# Ruling out fractional charges with products of consecutive integers: H₁₀²⁺ on a cubic lattice with spacing 0.75 Å

H₁₀²⁺, on the sites (0,0,0), (0,1,0), (0,2,0), (0,3,0), (0,3,1), (0,4,0), (1,0,0), (1,0,1), (1,2,0), (1,2,1) of a cubic lattice with spacing 0.75 Å. We keep all 8 electrons, in 10 atom-centred combinations of ROHF/cc-pVDZ orbitals of the triplet. They are 1 = s(H1), 2 = s(H2), 3 = s(H3), 4 = s(H4), 5 = s(H5), 6 = s(H6), 7 = s(H7), 8 = s(H8), 9 = s(H9), 10 = s(H10). Only h_pp and the Coulomb integrals (pp|qq) are kept, with the mean field of the other repulsion integrals included in h.

H = Σ h_pq E_pq + ½ Σ (pq|rs) (E_pq E_rs − δ_qr E_ps), where E_pq = a†_p↑ a_q↑ + a†_p↓ a_q↓. It is defined by these rounded integrals, in units of 5 millihartree, with h_pq = h_qp and (pq|rs) = (qp|rs) = (rs|pq). Any others are zero.
h1,1 = −649, h2,2 = −767, h3,3 = −808, h4,4 = −750, h5,5 = −694, h6,6 = −568, h7,7 = −674, h8,8 = −634, h9,9 = −774, h10,10 = −736
(1,1|1,1) = 182, (1,1|2,2) = 111, (1,1|3,3) = 65, (1,1|4,4) = 44, (1,1|5,5) = 42, (1,1|6,6) = 33, (1,1|7,7) = 105, (1,1|8,8) = 85, (1,1|9,9) = 57, (1,1|10,10) = 53, (2,2|2,2) = 196, (2,2|3,3) = 119, (2,2|4,4) = 67, (2,2|5,5) = 60, (2,2|6,6) = 44, (2,2|7,7) = 89, (2,2|8,8) = 76, (2,2|9,9) = 88, (2,2|10,10) = 76, (3,3|3,3) = 215, (3,3|4,4) = 119, (3,3|5,5) = 88, (3,3|6,6) = 64, (3,3|7,7) = 60, (3,3|8,8) = 55, (3,3|9,9) = 110, (3,3|10,10) = 88, (4,4|4,4) = 205, (4,4|5,5) = 106, (4,4|6,6) = 108, (4,4|7,7) = 44, (4,4|8,8) = 41, (4,4|9,9) = 89, (4,4|10,10) = 73, (5,5|5,5) = 158, (5,5|6,6) = 81, (5,5|7,7) = 42, (5,5|8,8) = 44, (5,5|9,9) = 71, (5,5|10,10) = 88, (6,6|6,6) = 167, (6,6|7,7) = 33, (6,6|8,8) = 32, (6,6|9,9) = 57, (6,6|10,10) = 52, (7,7|7,7) = 178, (7,7|8,8) = 103, (7,7|9,9) = 69, (7,7|10,10) = 60, (8,8|8,8) = 168, (8,8|9,9) = 59, (8,8|10,10) = 69, (9,9|9,9) = 168, (9,9|10,10) = 101, (10,10|10,10) = 167

Proved bounds with decimals are rounded down, and the gaps between bounds come from the printed numbers. Means, estimates and other approximate numbers below are rounded one at a time, so a list of them can miss its exact total in the last digit, and one that shows as zero may just be small. The bounds and gains that are used to compare choices come from unrounded coefficients, so a proof with rounded ones can differ from them. Choices that are combined are tuned again together, so their gains do not simply add.

With no hopping, H depends only on the occupations n_p, which are 0, 1 or 2 and add up to 8:
H = Σ h_pp n_p + ½ Σ (pp|pp) n_p (n_p − 1) + Σ_{p<q} (pp|qq) n_p n_q.
Its lowest value E belongs to the best way of assigning whole electrons to the atoms' orbitals. Finding that is hard in general, and a lower bound that is to stay tight as a real molecule's bonds are pulled apart has to solve a problem of this type. The aim is to prove which assignment is best without listing them all.

## Letting the occupations be any real numbers

Eliminate n10 with the total, and complete the square in each of the others. The weights are all positive, and the constant that is left gives E ≥ −3737.08. All the squares vanish when every orbital has the same potential, as in electronegativity equalization, which happens at
n ≈ (0.68, 0.73, 0.66, 0.83, 0.95, 0.56, 0.85, 0.76, 1.08, 0.90).

## A good assignment

Rounding these so as to keep their total gives the occupations 1101101111, with the energy −3666. Now try moving one electron at a time.
From 1101101111, the best moves change the energy by −17 for 1 → 3, −9 for 1 → 6, −23 for 2 → 3 and −3 for 8 → 6. Take 2 → 3.
From 1011101111, the best moves change the energy by 6 for 1 → 2, 18 for 4 → 6, 21 for 7 → 2 and 21 for 8 → 2. None of them lowers it, so E ≤ −3689.

## Using that they are integers

Any sum q of occupations, with signs, is an integer, so (q − k)(q − k − 1) ≥ 0 for every integer k. Products of any two of the n_p and 2 − n_p are nonnegative too. We may subtract positive multiples of these from H, so long as its quadratic part stays positive, and complete the squares again. A product can help only if it is negative where the bound is now reached. And if the proof is to be exact, the product must be zero for the best assignment.

So in each round we use the unrounded occupations to evaluate (q − k)(q − k − 1) for every short sum q, with the k that makes it lowest, and every product of two of the n_p and 2 − n_p. Each table below has up to ten of the negative ones, picked to favour those that are short, strongly negative, and zero for our assignment. Rounding their tuned multiples can make the quadratic part negative, so we try five choices of safety margin and number of decimals, and keep the first whose bound rounds up to the highest integer.

## Round 1

With sums of up to four occupations, there are 2450 products to choose from.

| product | its value there | gain, if it alone is added (computed) |
| --- | --- | --- |
| n1 (n1 − 1) | −0.22 | 4.8 |
| n2 (n2 − 1) | −0.20 | 3.3 |
| n3 (n3 − 1) | −0.22 | 5.7 |
| n4 (n4 − 1) | −0.14 | 1.4 |
| n6 (n6 − 1) | −0.25 | 10.8 |
| n7 (n7 − 1) | −0.13 | 1.0 |
| n8 (n8 − 1) | −0.18 | 3.0 |
| (n1 + n4 − 1)(n1 + n4 − 2) | −0.25 | 5.7 |
| (n2 + n8 − 1)(n2 + n8 − 2) | −0.25 | 5.9 |
| (n3 + n4 − 1)(n3 + n4 − 2) | −0.25 | 8.1 |

Each of these is zero for 1011101111.

Tuning all the multiples together, and leaving out those that add little, subtract
33 n1 (n1 − 1) + 24 n2 (n2 − 1) + 31 n3 (n3 − 1) + 11 n4 (n4 − 1) + 50 n6 (n6 − 1) + 25 n7 (n7 − 1) + 34 n8 (n8 − 1) + 6(n3 + n4 − 1)(n3 + n4 − 2)
Completing the squares exactly then gives E ≥ −3695.99.

## Round 2

With the best multiples the quadratic part becomes flat in some directions, so the bound is now reached on a whole line or plane, and what matters is a product's mean over a distribution there. The distribution that the products so far can't rule out has means and variances of about
(0.57, 0.66, 0.87, 0.91, 0.88, 0.43, 0.94, 0.98, 0.94, 0.82) and (0.25, 0.22, 0.11, 0.08, 0.01, 0.25, 0.05, 0.02, 0.00, 0.00).

| product | its mean there | gain, if it alone is added (computed) |
| --- | --- | --- |
| n10 (n10 − 1) | −0.15 | 1.4 |
| n5 (n5 − 1) | −0.09 | 0.3 |
| (n1 + n2 − 1)(n1 + n2 − 2) | −0.17 | 1.2 |
| (n1 + n7 − 1)(n1 + n7 − 2) | −0.17 | 0.5 |
| (n2 + n3 − 1)(n2 + n3 − 2) | −0.22 | 2.2 |
| (n4 + n6 − 1)(n4 + n6 − 2) | −0.17 | 1.0 |
| (n5 + n10 − 1)(n5 + n10 − 2) | −0.20 | 1.7 |
| (n9 + n10 − 1)(n9 + n10 − 2) | −0.19 | 1.8 |
| (n2 + n3 + n8 − 2)(n2 + n3 + n8 − 3) | −0.24 | 0.8 |
| (n2 + n3 + n9 − 2)(n2 + n3 + n9 − 3) | −0.22 | 2.6 |

Each of these is zero for 1011101111.

Tuning all the multiples together, and leaving out those that add little, subtract in all
30 n1 (n1 − 1) + 24 n2 (n2 − 1) + 32 n3 (n3 − 1) + 15 n4 (n4 − 1) + 44 n6 (n6 − 1) + 27 n7 (n7 − 1) + 36 n8 (n8 − 1) + 4 n10 (n10 − 1) + 7(n1 + n2 − 1)(n1 + n2 − 2) + 5(n2 + n3 − 1)(n2 + n3 − 2) + 15(n4 + n6 − 1)(n4 + n6 − 2) + 8(n9 + n10 − 1)(n9 + n10 − 2) + 11(n2 + n3 + n9 − 2)(n2 + n3 + n9 − 3)
Completing the squares exactly then gives E ≥ −3689.44.

## Result

Every assignment has an integer energy, so the bound can be rounded up. That proves that E = −3689 exactly for this Hamiltonian, and that no assignment is better than 1011101111. Letting the occupations be any real numbers made the first bound too low by about 240 millihartree.

# The same method for H₁₀²⁺ on a cubic lattice with spacing 0.95 Å

H₁₀²⁺, on the sites (0,0,0), (0,1,0), (0,2,0), (0,3,0), (0,3,1), (0,4,0), (1,0,0), (1,0,1), (1,2,0), (1,2,1) of a cubic lattice with spacing 0.95 Å. We keep all 8 electrons, in 10 atom-centred combinations of ROHF/cc-pVDZ orbitals of the triplet. They are 1 = s(H1), 2 = s(H2), 3 = s(H3), 4 = s(H4), 5 = s(H5), 6 = s(H6), 7 = s(H7), 8 = s(H8), 9 = s(H9), 10 = s(H10). Only h_pp and the Coulomb integrals (pp|qq) are kept, with the mean field of the other repulsion integrals included in h.

H = Σ h_pq E_pq + ½ Σ (pq|rs) (E_pq E_rs − δ_qr E_ps), where E_pq = a†_p↑ a_q↑ + a†_p↓ a_q↓. It is defined by these rounded integrals, in units of 5 millihartree, with h_pq = h_qp and (pq|rs) = (qp|rs) = (rs|pq). Any others are zero.
h1,1 = −574, h2,2 = −669, h3,3 = −706, h4,4 = −652, h5,5 = −602, h6,6 = −501, h7,7 = −584, h8,8 = −547, h9,9 = −670, h10,10 = −632
(1,1|1,1) = 167, (1,1|2,2) = 96, (1,1|3,3) = 53, (1,1|4,4) = 36, (1,1|5,5) = 34, (1,1|6,6) = 27, (1,1|7,7) = 91, (1,1|8,8) = 71, (1,1|9,9) = 47, (1,1|10,10) = 43, (2,2|2,2) = 175, (2,2|3,3) = 98, (2,2|4,4) = 54, (2,2|5,5) = 48, (2,2|6,6) = 36, (2,2|7,7) = 74, (2,2|8,8) = 62, (2,2|9,9) = 73, (2,2|10,10) = 61, (3,3|3,3) = 187, (3,3|4,4) = 99, (3,3|5,5) = 72, (3,3|6,6) = 53, (3,3|7,7) = 48, (3,3|8,8) = 44, (3,3|9,9) = 95, (3,3|10,10) = 73, (4,4|4,4) = 184, (4,4|5,5) = 92, (4,4|6,6) = 94, (4,4|7,7) = 35, (4,4|8,8) = 33, (4,4|9,9) = 74, (4,4|10,10) = 61, (5,5|5,5) = 153, (5,5|6,6) = 70, (5,5|7,7) = 33, (5,5|8,8) = 35, (5,5|9,9) = 59, (5,5|10,10) = 74, (6,6|6,6) = 158, (6,6|7,7) = 26, (6,6|8,8) = 26, (6,6|9,9) = 47, (6,6|10,10) = 43, (7,7|7,7) = 167, (7,7|8,8) = 91, (7,7|9,9) = 56, (7,7|10,10) = 48, (8,8|8,8) = 155, (8,8|9,9) = 48, (8,8|10,10) = 55, (9,9|9,9) = 165, (9,9|10,10) = 89, (10,10|10,10) = 153

With no hopping, H depends only on the occupations n_p, which are 0, 1 or 2 and add up to 8:
H = Σ h_pp n_p + ½ Σ (pp|pp) n_p (n_p − 1) + Σ_{p<q} (pp|qq) n_p n_q.
Its lowest value E belongs to the best way of assigning whole electrons to the atoms' orbitals.

## Letting the occupations be any real numbers

Eliminate n10 with the total, and complete the square in each of the others. The weights are all positive, and the constant that is left gives E ≥ −3333.40. All the squares vanish when every orbital has the same potential, as in electronegativity equalization, which happens at
n ≈ (0.73, 0.80, 0.81, 0.81, 0.89, 0.62, 0.82, 0.74, 0.91, 0.88).

## A good assignment

Rounding these so as to keep their total gives the occupations 0111101111, with the energy −3278. Now try moving one electron at a time.
From 0111101111, the best moves change the energy by 0 for 2 → 1, 4 for 4 → 6, 5 for 7 → 1 and 5 for 8 → 1. None of them lowers it, so E ≤ −3278.

## Round 1

With sums of up to four occupations, there are 2450 products to choose from.

| product | its value there | gain, if it alone is added (computed) |
| --- | --- | --- |
| n1 (n1 − 1) | −0.20 | 3.5 |
| n2 (n2 − 1) | −0.16 | 1.8 |
| n3 (n3 − 1) | −0.15 | 1.7 |
| n4 (n4 − 1) | −0.15 | 1.7 |
| n6 (n6 − 1) | −0.24 | 8.3 |
| n7 (n7 − 1) | −0.15 | 1.6 |
| n8 (n8 − 1) | −0.19 | 3.3 |
| (n1 + n8 − 1)(n1 + n8 − 2) | −0.25 | 6.6 |
| (n5 + n6 − 1)(n5 + n6 − 2) | −0.25 | 8.2 |
| (n6 + n10 − 1)(n6 + n10 − 2) | −0.25 | 6.3 |

Each of these is zero for 0111101111.

Tuning all the multiples together, and leaving out those that add little, subtract
35 n1 (n1 − 1) + 24 n2 (n2 − 1) + 23 n3 (n3 − 1) + 20 n4 (n4 − 1) + 47 n6 (n6 − 1) + 28 n7 (n7 − 1) + 35 n8 (n8 − 1)
Completing the squares exactly then gives E ≥ −3296.58.

## Round 2

With the best multiples the quadratic part becomes flat in some directions, so the bound is now reached on a whole line or plane, and what matters is a product's mean over a distribution there. The distribution that the products so far can't rule out has means and variances of about
(0.65, 0.82, 0.93, 0.82, 0.76, 0.70, 0.82, 0.92, 0.78, 0.79) and (0.23, 0.15, 0.06, 0.15, 0.00, 0.21, 0.14, 0.07, 0.00, 0.00).

| product | its mean there | gain, if it alone is added (computed) |
| --- | --- | --- |
| n10 (n10 − 1) | −0.17 | 1.8 |
| n5 (n5 − 1) | −0.18 | 2.0 |
| n9 (n9 − 1) | −0.17 | 2.0 |
| (n1 + n2 − 1)(n1 + n2 − 2) | −0.22 | 1.8 |
| (n1 + n7 − 1)(n1 + n7 − 2) | −0.20 | 0.4 |
| (n3 + n5 − 1)(n3 + n5 − 2) | −0.17 | 1.7 |
| (n4 + n6 − 1)(n4 + n6 − 2) | −0.24 | 3.4 |
| (n5 + n10 − 1)(n5 + n10 − 2) | −0.24 | 4.2 |
| (n5 + n9 − 1)(n5 + n9 − 2) | −0.24 | 2.9 |
| (n9 + n10 − 1)(n9 + n10 − 2) | −0.24 | 5.8 |

Each of these is zero for 0111101111.

Tuning all the multiples together, and leaving out those that add little, subtract in all
30.9 n1 (n1 − 1) + 27.3 n2 (n2 − 1) + 26.1 n3 (n3 − 1) + 18.6 n4 (n4 − 1) + 41.2 n6 (n6 − 1) + 28.4 n7 (n7 − 1) + 35.5 n8 (n8 − 1) + 12 n5 (n5 − 1) + 10.5(n1 + n2 − 1)(n1 + n2 − 2) + 14(n4 + n6 − 1)(n4 + n6 − 2) + 25.9(n9 + n10 − 1)(n9 + n10 − 2)
Completing the squares exactly then gives E ≥ −3284.94.

## Round 3

With the best multiples the quadratic part becomes flat in some directions, so the bound is now reached on a whole line or plane, and what matters is a product's mean over a distribution there. The distribution that the products so far can't rule out has means and variances of about
(0.85, 0.82, 0.77, 0.91, 1.00, 0.12, 0.62, 0.95, 1.03, 0.94) and (0.13, 0.15, 0.18, 0.08, 0.00, 0.10, 0.23, 0.05, 0.02, 0.00).

| product | its mean there | gain, if it alone is added (computed) |
| --- | --- | --- |
| (n1 + n7 − 1)(n1 + n7 − 2) | −0.19 | 0.3 |
| (n2 + n3 − 1)(n2 + n3 − 2) | −0.22 | 0.9 |
| (n3 + n4 − 1)(n3 + n4 − 2) | −0.20 | 1.3 |
| (n6 − n7 + 1)(n6 − n7) | −0.21 | 0.4 |
| (n7 + n8 − 1)(n7 + n8 − 2) | −0.17 | 0.4 |
| (n1 + n4 + n7 − 2)(n1 + n4 + n7 − 3) | −0.23 | 0.6 |
| (n1 + n7 + n9 − 2)(n1 + n7 + n9 − 3) | −0.23 | 0.4 |
| (n2 + n3 + n10 − 2)(n2 + n3 + n10 − 3) | −0.23 | 1.9 |
| (n2 + n3 + n8 − 2)(n2 + n3 + n8 − 3) | −0.24 | 0.4 |
| (n2 + n3 + n9 − 2)(n2 + n3 + n9 − 3) | −0.23 | 2.3 |

Each of these is zero for 0111101111.

Tuning all the multiples together, and leaving out those that add little, subtract in all
27 n1 (n1 − 1) + 18 n2 (n2 − 1) + 15 n3 (n3 − 1) + 10 n4 (n4 − 1) + 45 n6 (n6 − 1) + 26 n7 (n7 − 1) + 35 n8 (n8 − 1) + 13 n5 (n5 − 1) + 16(n1 + n2 − 1)(n1 + n2 − 2) + 10(n4 + n6 − 1)(n4 + n6 − 2) + 26(n9 + n10 − 1)(n9 + n10 − 2) + 4(n1 + n7 − 1)(n1 + n7 − 2) + 3(n2 + n3 − 1)(n2 + n3 − 2) + 12(n3 + n4 − 1)(n3 + n4 − 2) + 9(n2 + n3 + n10 − 2)(n2 + n3 + n10 − 3) + 10(n2 + n3 + n9 − 2)(n2 + n3 + n9 − 3)
Completing the squares exactly then gives E ≥ −3279.82.

## Round 4

With the best multiples the quadratic part becomes flat in some directions, so the bound is now reached on a whole line or plane, and what matters is a product's mean over a distribution there. The distribution that the products so far can't rule out has means and variances of about
(0.68, 0.65, 0.94, 0.97, 0.99, 0.07, 0.84, 0.95, 0.99, 0.92) and (0.22, 0.23, 0.06, 0.03, 0.01, 0.07, 0.14, 0.04, 0.03, 0.01).

| product | its mean there | gain, if it alone is added (computed) |
| --- | --- | --- |
| n10 (n10 − 1) | −0.06 | 0.1 |
| (n1 + n3 − 1)(n1 + n3 − 2) | −0.12 | 0.4 |
| (n2 + n4 − 1)(n2 + n4 − 2) | −0.11 | 0.1 |
| (n2 + n7 − 1)(n2 + n7 − 2) | −0.11 | 0.3 |
| (n1 + n3 − n4)(n1 + n3 − n4 − 1) | −0.19 | 0.4 |
| (n1 + n6 + n8 − 1)(n1 + n6 + n8 − 2) | −0.18 | 0.1 |
| (n2 + n4 + n7 − 2)(n2 + n4 + n7 − 3) | −0.19 | 0.4 |
| (n2 + n5 + n7 − 2)(n2 + n5 + n7 − 3) | −0.16 | 0.3 |
| (n2 + n7 − n6 − 1)(n2 + n7 − n6 − 2) | −0.19 | 0.1 |
| (n2 + n4 + n5 + n7 − 3)(n2 + n4 + n5 + n7 − 4) | −0.22 | 0.3 |

Each of these is zero for 0111101111.

Tuning all the multiples together, and leaving out those that add little, subtract in all
22.8 n1 (n1 − 1) + 15 n2 (n2 − 1) + 16.7 n3 (n3 − 1) + 15.5 n4 (n4 − 1) + 42.8 n6 (n6 − 1) + 24.3 n7 (n7 − 1) + 34.8 n8 (n8 − 1) + 13.9 n5 (n5 − 1) + 18.9(n1 + n2 − 1)(n1 + n2 − 2) + 13.3(n4 + n6 − 1)(n4 + n6 − 2) + 24.2(n9 + n10 − 1)(n9 + n10 − 2) + 5.7(n1 + n7 − 1)(n1 + n7 − 2) + 4.5(n2 + n3 − 1)(n2 + n3 − 2) + 9.1(n3 + n4 − 1)(n3 + n4 − 2) + 9.2(n2 + n3 + n10 − 2)(n2 + n3 + n10 − 3) + 8.8(n2 + n3 + n9 − 2)(n2 + n3 + n9 − 3) + 5.4 n10 (n10 − 1) + 4.2(n1 + n3 − 1)(n1 + n3 − 2) + 1.9(n2 + n4 + n5 + n7 − 3)(n2 + n4 + n5 + n7 − 4)
Completing the squares exactly then gives E ≥ −3278.91.

## Result

Every assignment has an integer energy, so the bound can be rounded up. That proves that E = −3278 exactly for this Hamiltonian, and that no assignment is better than 0111101111. Letting the occupations be any real numbers made the first bound too low by about 277 millihartree.

# The same method for H₁₀²⁺ on a cubic lattice with spacing 1.70 Å

H₁₀²⁺, on the sites (0,0,0), (0,1,0), (0,2,0), (0,3,0), (0,3,1), (0,4,0), (1,0,0), (1,0,1), (1,2,0), (1,2,1) of a cubic lattice with spacing 1.70 Å. We keep all 8 electrons, in 10 atom-centred combinations of ROHF/cc-pVDZ orbitals of the triplet. They are 1 = s(H1), 2 = s(H2), 3 = s(H3), 4 = s(H4), 5 = s(H5), 6 = s(H6), 7 = s(H7), 8 = s(H8), 9 = s(H9), 10 = s(H10). Only h_pp and the Coulomb integrals (pp|qq) are kept, with the mean field of the other repulsion integrals included in h.

H = Σ h_pq E_pq + ½ Σ (pq|rs) (E_pq E_rs − δ_qr E_ps), where E_pq = a†_p↑ a_q↑ + a†_p↓ a_q↓. It is defined by these rounded integrals, in units of 5 millihartree, with h_pq = h_qp and (pq|rs) = (qp|rs) = (rs|pq). Any others are zero.
h1,1 = −402, h2,2 = −456, h3,3 = −482, h4,4 = −447, h5,5 = −410, h6,6 = −353, h7,7 = −402, h8,8 = −374, h9,9 = −455, h10,10 = −425
(1,1|1,1) = 136, (1,1|2,2) = 61, (1,1|3,3) = 31, (1,1|4,4) = 21, (1,1|5,5) = 20, (1,1|6,6) = 16, (1,1|7,7) = 60, (1,1|8,8) = 43, (1,1|9,9) = 28, (1,1|10,10) = 25, (2,2|2,2) = 138, (2,2|3,3) = 60, (2,2|4,4) = 31, (2,2|5,5) = 28, (2,2|6,6) = 21, (2,2|7,7) = 44, (2,2|8,8) = 36, (2,2|9,9) = 44, (2,2|10,10) = 36, (3,3|3,3) = 138, (3,3|4,4) = 60, (3,3|5,5) = 43, (3,3|6,6) = 31, (3,3|7,7) = 28, (3,3|8,8) = 25, (3,3|9,9) = 61, (3,3|10,10) = 43, (4,4|4,4) = 141, (4,4|5,5) = 61, (4,4|6,6) = 61, (4,4|7,7) = 20, (4,4|8,8) = 19, (4,4|9,9) = 44, (4,4|10,10) = 36, (5,5|5,5) = 137, (5,5|6,6) = 44, (5,5|7,7) = 19, (5,5|8,8) = 20, (5,5|9,9) = 35, (5,5|10,10) = 44, (6,6|6,6) = 137, (6,6|7,7) = 15, (6,6|8,8) = 15, (6,6|9,9) = 28, (6,6|10,10) = 25, (7,7|7,7) = 140, (7,7|8,8) = 60, (7,7|9,9) = 31, (7,7|10,10) = 28, (8,8|8,8) = 133, (8,8|9,9) = 28, (8,8|10,10) = 31, (9,9|9,9) = 139, (9,9|10,10) = 60, (10,10|10,10) = 132

With no hopping, H depends only on the occupations n_p, which are 0, 1 or 2 and add up to 8:
H = Σ h_pp n_p + ½ Σ (pp|pp) n_p (n_p − 1) + Σ_{p<q} (pp|qq) n_p n_q.
Its lowest value E belongs to the best way of assigning whole electrons to the atoms' orbitals.

## Letting the occupations be any real numbers

Eliminate n10 with the total, and complete the square in each of the others. The weights are all positive, and the constant that is left gives E ≥ −2439.96. All the squares vanish when every orbital has the same potential, as in electronegativity equalization, which happens at
n ≈ (0.78, 0.83, 0.93, 0.83, 0.78, 0.68, 0.79, 0.74, 0.82, 0.82).

## A good assignment

Rounding these so as to keep their total gives the occupations 1111101011, with the energy −2377. Now try moving one electron at a time.
From 1111101011, the best moves change the energy by 1 for 1 → 8, 4 for 2 → 8, 1 for 4 → 6 and 0 for 7 → 8. None of them lowers it, so E ≤ −2377.

## Round 1

With sums of up to four occupations, there are 2450 products to choose from.

| product | its value there | gain, if it alone is added (computed) |
| --- | --- | --- |
| n1 (n1 − 1) | −0.17 | 2.4 |
| n10 (n10 − 1) | −0.15 | 1.6 |
| n2 (n2 − 1) | −0.14 | 1.3 |
| n4 (n4 − 1) | −0.14 | 1.3 |
| n5 (n5 − 1) | −0.17 | 2.6 |
| n6 (n6 − 1) | −0.22 | 5.8 |
| n7 (n7 − 1) | −0.17 | 2.3 |
| n8 (n8 − 1) | −0.19 | 3.5 |
| n9 (n9 − 1) | −0.15 | 1.5 |
| (n6 + n9 − 1)(n6 + n9 − 2) | −0.25 | 6.9 |

Each of these is zero for 1111101011.

Tuning all the multiples together, and leaving out those that add little, subtract
35.2 n1 (n1 − 1) + 35 n10 (n10 − 1) + 28.1 n2 (n2 − 1) + 22.1 n4 (n4 − 1) + 34.9 n5 (n5 − 1) + 48.3 n6 (n6 − 1) + 31.3 n7 (n7 − 1) + 38.2 n8 (n8 − 1) + 29.5 n9 (n9 − 1)
Completing the squares exactly then gives E ≥ −2390.81.

## Round 2

With the best multiples the quadratic part becomes flat in some directions, so the bound is now reached on a whole line or plane, and what matters is a product's mean over a distribution there. The distribution that the products so far can't rule out has means and variances of about
(0.81, 0.96, 0.66, 0.97, 0.92, 0.40, 0.69, 0.80, 0.92, 0.87) and (0.15, 0.04, 0.00, 0.03, 0.07, 0.24, 0.21, 0.16, 0.07, 0.11).

| product | its mean there | gain, if it alone is added (computed) |
| --- | --- | --- |
| n3 (n3 − 1) | −0.22 | 4.4 |
| (n1 + n10 − 1)(n1 + n10 − 2) | −0.21 | 0.3 |
| (n1 + n7 − 1)(n1 + n7 − 2) | −0.24 | 1.2 |
| (n3 + n4 − 1)(n3 + n4 − 2) | −0.21 | 1.6 |
| (n3 + n5 − 1)(n3 + n5 − 2) | −0.19 | 1.0 |
| (n5 + n7 − 1)(n5 + n7 − 2) | −0.20 | 0.4 |
| (n6 − n10 + 1)(n6 − n10) | −0.22 | 0.4 |
| (n7 + n8 − 1)(n7 + n8 − 2) | −0.25 | 2.0 |
| (n7 + n9 − 1)(n7 + n9 − 2) | −0.20 | 0.5 |
| (n8 + n10 − 1)(n8 + n10 − 2) | −0.22 | 0.6 |

Each of these is zero for 1111101011.

Tuning all the multiples together, and leaving out those that add little, subtract in all
30 n1 (n1 − 1) + 34 n10 (n10 − 1) + 28 n2 (n2 − 1) + 21 n4 (n4 − 1) + 29 n5 (n5 − 1) + 47 n6 (n6 − 1) + 31 n7 (n7 − 1) + 35 n8 (n8 − 1) + 33 n9 (n9 − 1) + 15 n3 (n3 − 1) + 5(n1 + n7 − 1)(n1 + n7 − 2) + 6(n3 + n4 − 1)(n3 + n4 − 2) + 8(n3 + n5 − 1)(n3 + n5 − 2) + 11(n7 + n8 − 1)(n7 + n8 − 2)
Completing the squares exactly then gives E ≥ −2383.75.

## Round 3

With the best multiples the quadratic part becomes flat in some directions, so the bound is now reached on a whole line or plane, and what matters is a product's mean over a distribution there. The distribution that the products so far can't rule out has means and variances of about
(0.62, 0.86, 0.93, 0.94, 0.94, 0.34, 1.00, 0.71, 0.89, 0.77) and (0.23, 0.12, 0.07, 0.05, 0.06, 0.23, 0.00, 0.21, 0.10, 0.18).

| product | its mean there | gain, if it alone is added (computed) |
| --- | --- | --- |
| (n1 + n2 − 1)(n1 + n2 − 2) | −0.22 | 1.4 |
| (n1 + n8 − 1)(n1 + n8 − 2) | −0.19 | 0.8 |
| (n1 + n9 − 1)(n1 + n9 − 2) | −0.20 | 0.1 |
| (n2 + n10 − 1)(n2 + n10 − 2) | −0.15 | 0.1 |
| (n2 + n3 − 1)(n2 + n3 − 2) | −0.16 | 0.6 |
| (n8 + n10 − 1)(n8 + n10 − 2) | −0.24 | 0.2 |
| (n9 + n10 − 1)(n9 + n10 − 2) | −0.21 | 1.2 |
| (n2 + n5 + n10 − 2)(n2 + n5 + n10 − 3) | −0.24 | 0.6 |
| (n5 + n9 + n10 − 2)(n5 + n9 + n10 − 3) | −0.23 | 0.8 |
| (n7 + n8 + n10 − 2)(n7 + n8 + n10 − 3) | −0.23 | 0.1 |

Each of these is zero for 1111101011.

Tuning all the multiples together, and leaving out those that add little, subtract in all
21.7 n1 (n1 − 1) + 30.3 n10 (n10 − 1) + 17.4 n2 (n2 − 1) + 23.3 n4 (n4 − 1) + 36.7 n5 (n5 − 1) + 46.5 n6 (n6 − 1) + 26.3 n7 (n7 − 1) + 33 n8 (n8 − 1) + 31.8 n9 (n9 − 1) + 17.9 n3 (n3 − 1) + 11.3(n1 + n7 − 1)(n1 + n7 − 2) + 5.7(n3 + n4 − 1)(n3 + n4 − 2) + 10.5(n7 + n8 − 1)(n7 + n8 − 2) + 12(n1 + n2 − 1)(n1 + n2 − 2) + 4(n1 + n8 − 1)(n1 + n8 − 2) + 9.3(n2 + n3 − 1)(n2 + n3 − 2) + 7.9(n9 + n10 − 1)(n9 + n10 − 2) + 3.5(n2 + n5 + n10 − 2)(n2 + n5 + n10 − 3)
Completing the squares exactly then gives E ≥ −2379.16.

## Round 4

With the best multiples the quadratic part becomes flat in some directions, so the bound is now reached on a whole line or plane, and what matters is a product's mean over a distribution there. The distribution that the products so far can't rule out has means and variances of about
(0.84, 0.97, 0.88, 0.82, 0.96, 0.46, 0.83, 0.37, 0.89, 0.99) and (0.14, 0.03, 0.11, 0.15, 0.04, 0.25, 0.14, 0.23, 0.10, 0.01).

| product | its mean there | gain, if it alone is added (computed) |
| --- | --- | --- |
| (n1 + n3 − 1)(n1 + n3 − 2) | −0.20 | 0.4 |
| (n3 + n9 − 1)(n3 + n9 − 2) | −0.18 | 0.4 |
| (n4 + n6 − 1)(n4 + n6 − 2) | −0.17 | 1.0 |
| (n1 + n2 + n3 − 2)(n1 + n2 + n3 − 3) | −0.20 | 0.4 |
| (n1 + n3 + n10 − 2)(n1 + n3 + n10 − 3) | −0.19 | 0.1 |
| (n1 + n3 + n5 − 2)(n1 + n3 + n5 − 3) | −0.18 | 0.3 |
| (n1 + n3 − n10)(n1 + n3 − n10 − 1) | −0.19 | 0.2 |
| (n2 + n3 + n9 − 2)(n2 + n3 + n9 − 3) | −0.17 | 0.4 |
| (n3 + n5 + n9 − 2)(n3 + n5 + n9 − 3) | −0.17 | 0.2 |
| (n4 + n5 + n6 − 2)(n4 + n5 + n6 − 3) | −0.17 | 1.0 |

Each of these is zero for 1111101011.

Tuning all the multiples together, and leaving out those that add little, subtract in all
22.9 n1 (n1 − 1) + 23.1 n10 (n10 − 1) + 18 n2 (n2 − 1) + 21.9 n4 (n4 − 1) + 32 n5 (n5 − 1) + 44.7 n6 (n6 − 1) + 25.8 n7 (n7 − 1) + 30.9 n8 (n8 − 1) + 9.7 n9 (n9 − 1) + 11.8(n1 + n7 − 1)(n1 + n7 − 2) + 8.1(n3 + n4 − 1)(n3 + n4 − 2) + 13(n7 + n8 − 1)(n7 + n8 − 2) + 9.4(n1 + n2 − 1)(n1 + n2 − 2) + 5.9(n1 + n8 − 1)(n1 + n8 − 2) + 11.1(n2 + n3 − 1)(n2 + n3 − 2) + 15.1(n9 + n10 − 1)(n9 + n10 − 2) + 2.2(n2 + n5 + n10 − 2)(n2 + n5 + n10 − 3) + 17.7(n3 + n9 − 1)(n3 + n9 − 2) + 9.3(n4 + n6 − 1)(n4 + n6 − 2)
Completing the squares exactly then gives E ≥ −2377.87.

## Result

Every assignment has an integer energy, so the bound can be rounded up. That proves that E = −2377 exactly for this Hamiltonian, and that no assignment is better than 1111101011. Letting the occupations be any real numbers made the first bound too low by about 315 millihartree.